The transverse-field Ising model on a wheel of 8 with spokes to alternate sites, at Γ = 2

With Pauli matrices on 9 sites, H = C − Γ Σ Xᵢ and C = Σ J ZᵢZⱼ over 12 bonds:
J = 1 on 1–2, 1–8, 1–9, 2–3, 3–4, 3–9, 4–5, 5–6, 5–9, 6–7, 7–8, 7–9
Bound the lowest energy E₀.

Bounds are rounded outwards (lower ones down, upper ones up), and the values g(b) are rounded down before they are summed. Errors come from the printed bounds.

C is least, −12, in 2 configurations, such as {1,3,5,7} down. So −12 − 9×2 = −30 ≤ E₀ ≤ −18, the energy with every X = 1. Give each site half of its bonds' energy, of size at most ½Σ|J|. Xᵢ anticommutes with that, so E₀ ≥ −4×√(2² + 1²) − 4×√(2² + 1.5²) − √(2² + 2²) ≥ −21.773.

No off-diagonal element is positive, so E₀ ≥ min Hψ/ψ over configurations, for any ψ > 0 (Barta). Take ψ = r^(C/2) with r = 0.793. If flipping site i raises C by 2bᵢ, then Hψ/ψ = Σ g(bᵢ) with g(b) = −b/2 − 2×0.793ᵇ, which is at least −2.791 at b = 4, −2.498 at 3, −2.258 at 2, −2.086 at 1, −2 at 0, −2.023 at −1, −2.181 at −2, −2.511 at −3, −3.058 at −4. The worst configuration at each value of C:
C | configurations | down spins of the worst | Hψ/ψ
−12 | 2 | {1,3,5,7} | g(4) + 4g(3) + 4g(2) ≥ −21.815
−8 | 8 | {1,2,3,5,7} | g(4) + 2g(3) + 3g(2) + 2g(1) + g(−2) ≥ −20.914
−6 | 32 | {1,3,5} | 3g(3) + 3g(2) + 2g(0) + g(−3) ≥ −20.779
−4 | 46 | {2,4,6,8} | 4g(2) + 4g(1) + g(−4) ≥ −20.434
−2 | 96 | {1,2,3,5} | g(3) + 2g(2) + 2g(1) + 2g(0) + g(−2) + g(−3) ≥ −19.878
0 | 144 | {1,3} | 2g(3) + g(2) + 3g(0) + g(−2) + 2g(−3) ≥ −20.457
2 | 96 | {1,4} | g(3) + g(2) + 2g(0) + 2g(−1) + 2g(−2) + g(−3) ≥ −19.675
4 | 46 | {2,4} | 2g(2) + g(1) + 2g(−1) + 2g(−2) + g(−3) + g(−4) ≥ −20.579
6 | 32 | {1} | g(3) + 2g(0) + 3g(−2) + 3g(−3) ≥ −20.574
8 | 8 | {2} | g(2) + 2g(−1) + 3g(−2) + 2g(−3) + g(−4) ≥ −20.927
12 | 2 | {} | 4g(−2) + 4g(−3) + g(−4) ≥ −21.826
So Barta's bound is E₀ ≥ −21.826.

The eigenvector certifies −19.79414 ≤ E₀ ≤ −19.79413. It has mean X ≈ 0.86, and weight ≈ 0.12 on the 2 minima of C. Optimized Barta and Rayleigh bounds, with sizes counted after symmetry, and errors from that upper end relative to the 1.79413 that it gains below −18:
  log ψ ∝ C (1 parameter): −21.814 (113%) and −19.675 (6.6%)
  a weight per bond (2 parameters): −21.696 (106%) and −19.678 (6.5%)
  + ZᵢZⱼ at distance 2 (6 parameters): −20.309 (29%) and −19.779 (0.84%)
  + all ZᵢZⱼ (8 parameters): −20.065 (15%) and −19.7897 (0.25%)
  + any function of each bᵢ (11 parameters): −19.945 (8.4%) and −19.7921 (0.11%)
Minimizing ⟨H⟩ subject only to ⟨O†O⟩ ≥ 0 needs no enumeration. It gives −19.991 (11%; 27 moments) with O spanned by 1 and single Paulis, −19.991 (11%; 45 moments) with bond ZZ too and −19.809 (0.83%; 212 moments, 0.2 s) with all bond strings.

The two simple lower bounds at other fields, each retuned:
Γ | anticommutation ≥ | r | Barta ≥ | E₀ ≤
0.25 | −12.23 | 0.44 | −12.29 | −12.11
1 | −15.11 | 0.67 | −15.21 | −13.82
3 | −29.68 | 0.8516 | −29.70 | −28.07
10 | −90.85 | 0.9514 | −90.85 | −90.30